Bottom of the lowest band, from local energies, in a simple cubic lattice with space group P4₁32

A particle in the infinite continuum has H = −∇² + V, where

V = 5 C₁
C₁ = sin 2x sin y − sin 2x cos z + cyclic

Lengths are in units of a/2π and energies of (2πħ/a)²/2m, for a cube of side a. Reciprocal vectors G = (h, j, l) have integer entries, and |G|² = h² + j² + l². Bound the least energy E₀, which is measured from V's mean. “+ cyclic” adds the two images, under x → y → z → x, of all the terms before it in its sum.

Bounds are rounded outwards (lower ones down, upper ones up). Percentages come from the printed numbers.

Term by term V ≥ −(5×6) = −30, and subdividing the cell proves V ≥ v = −21.3. To improve on E₀ ≥ −21.3, write H = (∇ + ∇S)†·(∇ + ∇S) + ε, with S real and periodic. Here ε = V + ∇²S − |∇S|² is the local energy of exp(−S). The first term is nonnegative and annihilates exp(−S), so min ε ≤ E₀ ≤ max ε (Barta).

Build S from C₁. Each symmetrized wave C below has −∇²C = tC, so its coefficient in ∇Cᵢ·∇Cⱼ is that in CᵢCⱼ times (tᵢ + tⱼ − t)/2.

wave | t | size at most
C₁ | 5 | 6
C₂ = sin(x + y) + sin(x − y) + cyclic | 2 | 6
C₃ = sin 2x cos y sin z + cyclic | 6 | 3
C₄ = sin 3x cos y − cos 3x sin z + cyclic | 10 | 6
C₅ = sin 2x sin 2y sin 2z | 12 | 1
C₆ = sin 3x sin 2y cos z − cos 3x sin y sin 2z + cyclic | 14 | 6
C₇ = cos 4x + cos 4y + cos 4z | 16 | 3
C₈ = cos 4x sin y cos z + cyclic | 18 | 3
C₉ = sin(3x + 3y) + sin(3x − 3y) + cyclic | 18 | 6
C₁₀ = cos 4x cos 2y − cos 4x cos 2z + cyclic | 20 | 6

C₁² = 3/2 − (3/4) C₂ + 2 C₃ − (1/2) C₄ − 3 C₅ + C₆ − (1/2) C₇ + C₈ + (1/4) C₉ + (1/4) C₁₀, so |∇C₁|² = 15/2 − 3 C₂ + 4 C₃ + 3 C₅ − 2 C₆ + (3/2) C₇ − 4 C₈ − C₉ − (5/4) C₁₀

For S = s₁C₁, ε has mean −7.5 s₁², and its terms include C₁ times 5 − 5 s₁.

The coefficient 1 would make ∇²S cancel V. Tuned for a term-by-term estimate, S = 0.18 C₁ gives
ε = −0.243 + 4.1 C₁ + 0.0972 C₂ − 0.1296 C₃ − 0.0972 C₅ + 0.0648 C₆ − 0.0486 C₇ + 0.1296 C₈ + 0.0324 C₉ + 0.0405 C₁₀.
The waves add up to at most 27.030 in size, so E₀ ≥ −27.28, which is no better than v.

Tuned for the true minimum, S = 0.45 C₁ gives
ε = −1.51875 + 2.75 C₁ + 0.6075 C₂ − 0.81 C₃ − 0.6075 C₅ + 0.405 C₆ − 0.30375 C₇ + 0.81 C₈ + 0.2025 C₉ + 0.253125 C₁₀.
Subdivision proves −12.00 ≤ ε ≤ 11.7 everywhere.

Since min ε is concave in S, it can be maximized numerically, and then proved by subdivision. The listed waves join S in order of their terms' sizes in the last ε above. The shortfall is measured from the upper end of −9.667 ≤ E₀ ≤ −9.666, which Ritz's method and a Schur complement give in 604 fully symmetric functions (the ground state is positive, so it has that symmetry).

waves in S | rounded coefficient of C₁ | E₀ ≥ | relative shortfall | time
C₁ | 0.45 | −12.00 | 24% | 0.2 s
+ C₂, C₃ | 0.45 | −11.15 | 15% | 3.8 s
+ C₆, C₈, C₁₀ | 0.59 | −10.52 | 8.8% | 0.95 s
+ C₄, C₅, C₇, C₉ | 0.56 | −10.22 | 5.7% | 0.96 s

Second-order perturbation theory gives −5²×(3/2)/5 ≈ −7.500, which is provably too high, by about 22% of |E₀|.

Scale V by λ, and compare the first row's bound and relative shortfall with those of the Schur complement on the 4 functions of least t, which lowers λV among the rest to a floor proved afresh for each λ. Barta's bounds use the unrounded coefficients.

λ | E₀ at most | floor of λV | rounded coefficient in S | Barta | Schur
0.25 | −0.571 | −5.31 | 0.19 | −1.670 (192%) | −0.781 (37%)
1 | −9.666 | −21.3 | 0.45 | −12.00 (24%) | −18.10 (87%)
4 | −60.6 | −84.9 | 0.99 | −64.0 (5.6%) | −93.1 (54%)
16 | −289.9 | −340 | 2.1 | −294.6 (1.6%) | −399 (38%)

Barta's bound is the higher only at λ = 1, 4 and 16.